A Landau-level droplet of nine bosons at L = 45 with contact repulsion: bounds from smaller clusters

Nine bosons in the plane are restricted to one Landau level, with orbitals of angular momentum 0, 1, 2, … and total angular momentum L = 45, which leaves 25,331 states. A pair of relative angular momentum m (even) has the energy V_m = 1 at m = 0 and 0 beyond. Bound the least interaction energy E.

Bounds are rounded outwards (lower ones down, upper ones up), the certificate's constant down, and the first term of each S(x) up. Gaps come from the printed numbers.

The energy is Σ V_m n_m, where n_m ≥ 0 is the mean number of pairs with that m, so conditions on the n_m bound it from below. The m of the 36 pairs sum to 9/2 times the part of L that isn't in the centre of mass, so Σ m n_m ≤ 9·45/2 = 202.5, a mean m ≤ 45/8. That allows n₂ = 36, so it gives only E ≥ 0.

The guiding-centre structure factor at wave number √x is a mean square. Averaged over directions, that says S(x) = 4.5 exp(x/2) + Σ n_m L_m(x) ≥ 0, with Laguerre's L_m. With the first term rounded up, that optimum has S(1.5) ≈ 9.53 + 36·(−0.875) ≈ −22.0. Imposing it at 19 points up to x = 5 gives 0.04, at n₀ ≈ 0.0490, n₂ ≈ 17.98, n₆ ≈ 3.29, n₈ ≈ 10.94, n₁₄ ≈ 0.272 and n₁₆ ≈ 3.46 (rounded afterwards). The rounded certificate is V_m ≥ 0.3353 − 0.03346 m + 0.1659 L_m(0.7) + 0.3535 L_m(0.8) + 0.1341 L_m(2) + 0.01113 L_m(2.5) for m = 0, 2, …, 44, so E ≥ 36·0.3353 − 0.03346·202.5 − 0.1659·6.39 − 0.3535·6.72 − 0.1341·12.24 − 0.01113·15.71 ≥ 0.04.

Clusters give another bound. Let e_k(M) be the least energy of k particles with angular momentum M. Any k of the nine have the same energy per pair as the whole, and a mean internal M ≤ 45(k − 1)/8, so the lower convex hull of e_k over all M ≤ 45 bounds that energy. Only M near the mean are listed, but the hull also takes in the others, bounded by diagonalization or by the hull for k − 1.
k = 3, mean M ≤ 45/4: the bound on e₃(6) is already 0, so there is no gain.
k = 4, mean M ≤ 135/8: the bound on e₄(12) is already 0, so there is no gain.
k = 5, mean M ≤ 45/2: the bound on e₅(20) is already 0, so there is no gain.
k = 6, mean M ≤ 225/8: for M = 24 to 32, e₆ ≥ 0.6185, 0.6185, 0.6185, 0.6185, 0.6185, 0.6185, 0, 0, 0. The hull rests on M = 24 and 30, so E ≥ (36/15)·[(5/16)·0.6185 + (11/16)·0] ≥ 0.46.

From above, the best single configuration, in the orbitals 0² 5⁶ 15¹ (exponents are occupations), has n₀, n₂, …, n₁₄ ≈ 5.62, 11.06, 5.68, 3.10, 3.43, 4.06, 0.65, 0.73 and, from all its unrounded n_m, E ≤ 5.62. Diagonalization gives 2.35, 12.44, 4.59, 5.77, 3.99, 2.20, 1.80, 1.35 and E ≤ 2.36, with one unit of L in the centre of mass.
bound | largest matrix | E ≥ | gap/2.36 | time
pairs | 1 | 0.00 | 100% | –
pairs and S(x) | 1 | 0.04 | 98% | 0.2 s
k = 3 | 30 | 0.00 | 100% | 20 ms
k = 4 | 120 | 0.00 | 100% | 40 ms
k = 5 | 480 | 0.00 | 100% | 0.2 s
k = 6 | 1540 | 0.46 | 81% | 3 s

For L = 42 to 47, the best of these methods, rerun at each L, put E in [0.92, 2.77], [0.77, 2.77], [0.61, 2.36], [0.46, 2.36], [0.30, 2.36], [0.15, 2.36].